The dipole moment μ_z of cyclopropanone from energy bounds alone

Cyclopropanone, C₃H₄O, has the SMILES O=C1CC1, whose order numbers its heavy atoms. The conformer taken has these (x, y, z) in Å and their images under x → −x and y → −y: O1 (0, 0, 2.14), C2 (0, 0, 0.94), C3 (0, 0.79, −0.31), H on C3 (−0.91, 1.29, −0.61). Ĥ is the Coulomb Hamiltonian of 10 electrons (20 more are frozen) in 9 orbitals: 3b₂² 1a₂² 2b₁² 8a₁² 4b₂² of Hartree–Fock (RHF) in cc-pVDZ, and the span of their 4 most occupied MP2 natural virtuals. Its rounded integrals define a finite-basis problem, not the continuum one. Energies are in mEh, with totals counted from E(RHF) = −190.740 Eh. The Fock levels are 3b₂ −608 (48% on O1), 1a₂ −550 (52% on H), 2b₁ −513 (62% on O1), 8a₁ −463, 4b₂ −384 (43% on O1), 3b₁ 335 (61% on C2), 5b₂ 432, 9a₁ 645 (48% on C2) and 6b₂ 834. Percentages are uncertified weights of orbitals on atoms (all H together) and, below, of vectors in excitations i → a of the RHF determinant (only the largest are listed).

ψ is the lowest of 1380 ¹A₁ states (in C₂v), and A is the dipole moment μ_z, Σqz over all charges q, about the centre of nuclear charge (in D). Operators are projected on these states. Enclose ⟨A⟩ in ψ from the concavity of the lowest energy of Ĥ + λA, using a sharp floor under the second level and these trial states, found anew at each λ in fixed orbitals: configuration interaction truncated by excitation rank. Bounds are rounded outwards. Widths are taken from the printed bounds; other table entries, intermediate steps and diagnostics use unrounded values.

As exceptions, the worked example's bounds on ⟨A⟩, its δ, each λ* and ratios quoted in the text come from the printed numbers. The Ritz bound U is rounded up, and Temple's L down.

Shell by shell, RHF gives −0.562 (frozen electrons) − 2×3.343 (3b₂) + 2×4.874 (1a₂) − 2×4.668 (2b₁) + 2×3.465 (8a₁) − 2×1.617 (4b₂) ≈ −3.14. A's spectrum lies between A₋ = −38.2 and A₊ = 32.5. With ψ as a trial state, the lowest ¹A₁ level of Ĥ + λ(A + 3.1) obeys E₀(λ) ≤ E₀(0) + λ(⟨A⟩ + 3.1). So ⟨A⟩ is enclosed by a Ritz bound U ≥ E₀(0) and Temple's L = E − σ²/(β − E) ≤ E₀(±λ), where E and σ are a trial state's mean energy and spread. β is the second level (at λ = 0, 82% 4b₂ → 5b₂) rounded down, and is proved by an untimed Cholesky factorization after lifting the lowest state. λ is in mEh per D.

CISDT (280 functions) has U = −74.4. At λ = 20, L = −84.93 − 71.912²/(453 + 84.93) ≈ −94.6, so ⟨A⟩ ≥ −3.1 + (−94.6 + 74.4)/20 ≈ −4.2. At λ = −20, L = −90.08 − 82.778²/(309 + 90.08) ≈ −107.3, so ⟨A⟩ ≤ −3.1 + (−74.4 + 107.3)/20 ≈ −1.4.
λ | E | σ | β | L | ⟨A⟩
−100 | −541.1 | 78.7 | −304 | −567.3 | ≤ 1.9
−50 | −168.0 | 79.8 | 92 | −192.5 | ≤ −0.7
−20 | −90.1 | 82.8 | 309 | −107.3 | ≤ −1.4
−10 | −78.9 | 82.1 | 363 | −94.2 | ≤ −1.1
−5 | −75.9 | 81.2 | 385 | −90.2 | ≤ 0.1
0 | −74.5 | 80.0 | 405 | −87.9 | –
5 | −74.7 | 78.4 | 421 | −87.1 | ≥ −5.7
10 | −76.5 | 76.5 | 435 | −88.0 | ≥ −4.5
20 | −84.9 | 71.9 | 453 | −94.6 | ≥ −4.2
50 | −147.9 | 56.7 | 402 | −153.8 | ≥ −4.7
100 | −378.2 | 71.6 | −80 | −395.4 | ≥ −6.4

Summed over excited states, the uncertified curvature −E₀″(0) is χ = 2×1.47²/482 (82% 4b₂ → 5b₂) + 2×2.78²/569 (66% 2b₁ → 3b₁) + 2×2.78²/951 (44% 4b₂ → 6b₂) + 2×1.87²/956 (28% 2b₁² → 3b₁²) + … ≈ 0.0642. If the uncertainty δ = U − L(0) = 13.5 and χ stayed constant, ±λ would give a width of 2δ/λ + χλ, which is least, 2.6, at λ* = √(27.0/0.0642) ≈ 21. Of the actual 2.8, rounding aside, about 49% comes from curvature, 43% from the errors of L and the rest from the error of U. Upper bounds E cannot replace L: doing so at λ = ±0.2 would claim [−2.987, −2.974], and miss the true −2.963.

For each trial space, trying round λ in a range set by λ*, the excitation gap and A's spread, and with the width in units of 0.176, the distance from RHF's −3.139 to the uncertified true −2.963:
trial | dimension | ms each | δ | λ* | best λ tried | lower | upper | width
RHF | 1 | <0.1 | 300 | 97 | 50, −20 | −14 | 19 | 190
CISD | 68 | 0.4 | 19 | 24 | ±20 | −4.8 | −1.0 | 22
CISDT | 280 | 3 | 14 | 21 | ±20 | −4.2 | −1.4 | 16
CISDTQ | 723 | 31 | 0.39 | 3.5 | ±5 | −3.21 | −2.72 | 2.8
CISDTQ5 | 1125 | 130 | 0.16 | 2.2 | ±2 | −3.11 | −2.81 | 1.7
CISDTQ56 | 1334 | 220 | 0.0014 | 0.21 | ±0.2 | −2.977 | −2.950 | 0.15

From CISDT to CISDTQ56, δ shrinks 10000-fold and the width 100-fold. The RHF value, −3.1391, is first excluded by CISDTQ5, and CISDTQ56 proves that correlation in this space raises ⟨A⟩ by 0.162 to 0.190 D. ⟨A⟩ is negative, as CISD is the first to prove. Of the uncertified shift, 0.176, changes of occupation (chiefly 2b₁ −0.045, 8a₁ −0.024, 4b₂ −0.021, 3b₁ +0.046 and 5b₂ +0.028) supply 0.070. The other 0.106 is off-diagonal, A_pq times the density matrix, with its largest terms from 4b₂–5b₂ (2×1.94×0.0248 ≈ 0.096), 2b₁–3b₁ (2×2.75×(−0.00966) ≈ −0.053) and 3b₂–4b₂ (2×4.47×0.00527 ≈ 0.047).

Varying O1–C2 (moving its two sides rigidly), with new orbitals but λ kept near its best value above, CISDTQ56 gives:
O1–C2 | RHF value | β − U | δ | λ | lower | upper
1.00 Å | −1.43 | 480 | 0.00041 | ±0.1 | −1.436 | −1.421
1.20 Å | −3.14 | 482 | 0.0014 | ±0.2 | −2.977 | −2.950
1.40 Å | −4.48 | 435 | 0.0023 | ±0.2 | −4.209 | −4.167
1.60 Å | −5.51 | 369 | 0.016 | ±0.5 | −5.39 | −5.25
1.90 Å | −5.53 | 347 | 0.0073 | ±0.2 | −6.38 | −6.26

So ⟨A⟩ falls at each step from 1.00 Å to 1.90 Å.